Choosing moments to bound the energy of a seven-site cluster with 14 bonds in the attractive Hubbard model

The seven sites have one orbital each, and the 14 bonds are 1–2–…–7, 1–3, 1–4, 1–5, 1–6, 1–7, 2–5, 3–5 and 3–7. The Hamiltonian is H = −t Σ hᵢⱼ + U Σ nᵢ↑nᵢ↓, where hᵢⱼ = Σσ (c†ᵢσ cⱼσ + h.c.) hops along a bond. Here t = 1 and U = −2, so energies are in units of t.

E₀ is the lowest energy of this finite lattice model with six electrons. Which of nine families of constraints raise a lower bound on it most?

Bounds are rounded outwards (lower ones down, upper ones up). Unless stated otherwise, gaps and percentages come from the printed numbers.

The one-electron levels are −4.249, −0.854, 0 (twice), 1.103 and 2 (twice), so six free electrons leave an open shell, with two in the two orbitals at 0, at a total of −10.21. With the interaction, the best determinant found gives E₀ ≤ −13.44977, and a Lanczos vector of spin 0 over 1225 determinants gives E₀ ≤ −13.75481. Their difference, 0.30504, serves as the correlation energy.

A ground state makes the matrix ⟨A†B⟩ positive semidefinite for A, B in any list of operators, and has ⟨A†(Σnᵢ − 6)⟩ = 0, so the least ⟨H⟩ under these conditions is a lower bound. The first list has 1, cᵢσ, nᵢ, nᵢ↑nᵢ↓, cᵢ↑cᵢ↓, the spins Sᵢ and their adjoints. Averaging over spin rotations and the four permutations of the sites that preserve H leaves 75 unknown moments, and the bound is −16.20556, which up to rounding is the free value plus U for three pairs. No state has the optimal moments found. They make site 1 empty, single and double with probabilities p₀ = 0.744, p₁ = 0.000 and p₂ = 0.256, for which Cauchy–Schwarz limits √(⟨h₁₂⟩² + ⟨h₁₃⟩² + ⟨h₁₄⟩² + ⟨h₁₅⟩² + ⟨h₁₆⟩² + ⟨h₁₇⟩²) to √(8p₁)(√p₀ + √p₂) = 0.00, yet they have √(0.482² + 0.773² + 0.482² + 0.773² + 0.834² + 0.834²) = 1.75.

At site 2 the equations of motion are
  [c₂↑, H] = −c₁↑ − c₃↑ − c₅↑ − 2n₂↓c₂↑,
  [n₂↓c₂↑, H] = −2n₂↓c₂↑ − (n₂↓c₁↑ − S⁻₂c₁↓ + c†₁↓c₂↑c₂↓) − (n₂↓c₃↑ − S⁻₂c₃↓ + c†₃↓c₂↑c₂↓) − (n₂↓c₅↑ − S⁻₂c₅↓ + c†₅↓c₂↑c₂↓).
They suggest some of these nine candidates, each taken together with adjoints, spin-rotated images and i ↔ j:
- Hubbard operators: nᵢ↓cᵢ↑ on the 7 sites
- bond hops: c†ᵢσ cⱼσ′ on the 14 bonds
- spin-dressed electrons: Sᶻᵢcⱼ↑ + S⁻ᵢcⱼ↓ on the 14 bonds
- charge-dressed electrons: nᵢcⱼ↑ on the 14 bonds
- pair-dressed holes: c†ⱼ↓cᵢ↑cᵢ↓ on the 14 bonds
- electron triples: cᵢ↑cᵢ↓cⱼ↑ on the 14 bonds
- distant pair dressings: c†ₖ↓cᵢ↑cᵢ↓ on the 7 pairs i, k two bonds apart
- two-site density matrices: ρ ⪰ 0 on the 14 bonds
- stationarity conditions: ⟨[H, A†B]⟩ = 0, true of any eigenstate, for A and B of the form cᵢ↑ or nᵢ↓cᵢ↑

Each round tries every candidate left. The table gives the share of the remaining gap that it closes, and the best is kept. A row ends when its family is kept. We stop after six rounds. Figures for sets whose bounds aren't printed use unrounded values.

candidate | round 1 | round 2 | round 3 | round 4 | round 5 | round 6
Hubbard operators | 81%
bond hops | 71% | 16% | 31% | 29% | 24% | 28%
spin-dressed electrons | 49% | 21% | 34% | 54%
charge-dressed electrons | 13% | 33%
pair-dressed holes | 0% | 14% | 58%
electron triples | 0% | 0% | 0% | 7% | 5% | 0.5%
distant pair dressings | 0% | 21% | 43% | 38% | 41%
two-site density matrices | 32% | 0.1% | 0% | 0% | 0% | 0%
stationarity conditions | 0% | 0.1% | 0.4% | 3% | 5% | 6%

round | added | moments | largest block | seconds for the kept set | E₀ ≥ | gap/correlation energy
1 | Hubbard operators | 102 | 8 | 0.03 | −14.21903 | 152%
2 | charge-dressed electrons | 274 | 19 | 0.09 | −14.06585 | 102%
3 | pair-dressed holes | 543 | 31 | 0.2 | −13.88429 | 42%
4 | spin-dressed electrons | 894 | 43 | 0.8 | −13.81417 | 19%
5 | distant pair dressings | 1057 | 48 | 1.7 | −13.79007 | 12%
6 | bond hops | 1106 | 48 | 1.8 | −13.78033 | 8.4%

The pair-dressed holes work together with the charge-dressed electrons: they raise the bound by 0.066 in round 2, but by 0.18156 in round 3. Once the Hubbard operators are in, the gain from bond hops falls from 1.743 to 0.072. Leaving one family out of the final set multiplies its gap by 3.9 (Hubbard operators), 4.5 (charge-dressed electrons), 3.4 (pair-dressed holes), 2.2 (spin-dressed electrons), 1.76 (distant pair dressings) and 1.38 (bond hops).

Here are some uncertified moments of the optima found, beside the symmetry-averaged trial state's. Spin correlations are left out where the energy needn't fix them yet.

moment | round 1 | round 2 | round 6 | trial state
⟨n₁⟩ | 0.472 | 0.470 | 0.465 | 0.465
⟨n₂⟩ | 0.994 | 1.013 | 1.163 | 1.284
⟨n₃⟩ | 0.663 | 0.649 | 0.566 | 0.508
⟨n₆⟩ | 1.107 | 1.103 | 1.039 | 0.976
⟨n₁↑n₁↓⟩ | 0.084 | 0.075 | 0.074 | 0.071
⟨n₂↑n₂↓⟩ | 0.405 | 0.406 | 0.452 | 0.508
⟨n₃↑n₃↓⟩ | 0.198 | 0.182 | 0.133 | 0.105
⟨n₆↑n₆↓⟩ | 0.429 | 0.418 | 0.371 | 0.335
⟨h₁₂⟩ | 0.519 | 0.520 | 0.525 | 0.528
⟨h₁₃⟩ | 0.749 | 0.750 | 0.745 | 0.739
⟨h₁₆⟩ | 0.737 | 0.742 | 0.733 | 0.743
⟨h₂₃⟩ | 0.800 | 0.799 | 0.784 | 0.785
⟨h₃₅⟩ | 0.484 | 0.493 | 0.592 | 0.654
⟨S₁·S₂⟩ | – | – | −0.026 | −0.026
⟨S₁·S₃⟩ | – | – | −0.047 | −0.047
⟨S₁·S₆⟩ | – | – | −0.046 | −0.048
⟨S₂·S₃⟩ | – | – | −0.052 | −0.052

The mean occupations per one-electron orbital, each rounded on its own, are:

level | round 1 | round 2 | round 6 | trial state
−4.249 | 1.991 | 1.988 | 1.978 | 1.979
−0.854 | 1.879 | 1.858 | 1.875 | 1.874
0.000 | 1.021 | 1.036 | 1.016 | 1.020
1.103 | 0.033 | 0.024 | 0.031 | 0.026
2.000 | 0.027 | 0.028 | 0.042 | 0.040

With the multipliers checked in interval arithmetic, the families kept give −13.78033 ≤ E₀ ≤ −13.75481. For other values of U, here is the bracket with the first list and Hubbard operators, and the share of it that one more family closes.

U | −8 | 1 | 2 | 4 | 8 | 16
E₀ ≤ | −27.823 | −9.138 | −8.261 | −6.981 | −5.581 | −4.472
E₀ ≥ | −28.816 | −9.420 | −8.793 | −7.960 | −7.024 | −6.021
bond hops | 8% | 25% | 17% | 15% | 21% | 20%
spin-dressed electrons | 14% | 67% | 64% | 62% | 61% | 60%
charge-dressed electrons | 49% | 18% | 14% | 15% | 16% | 20%
pair-dressed holes | 15% | 12% | 6% | 6% | 8% | 7%
electron triples | 0% | 0% | 0% | 0% | 0% | 0.4%
distant pair dressings | 11% | 23% | 15% | 8% | 5% | 3%
two-site density matrices | 3% | 0.5% | <0.1% | 4% | 14% | 26%
stationarity conditions | 1% | 0.2% | 0.2% | 2% | 1% | 0.1%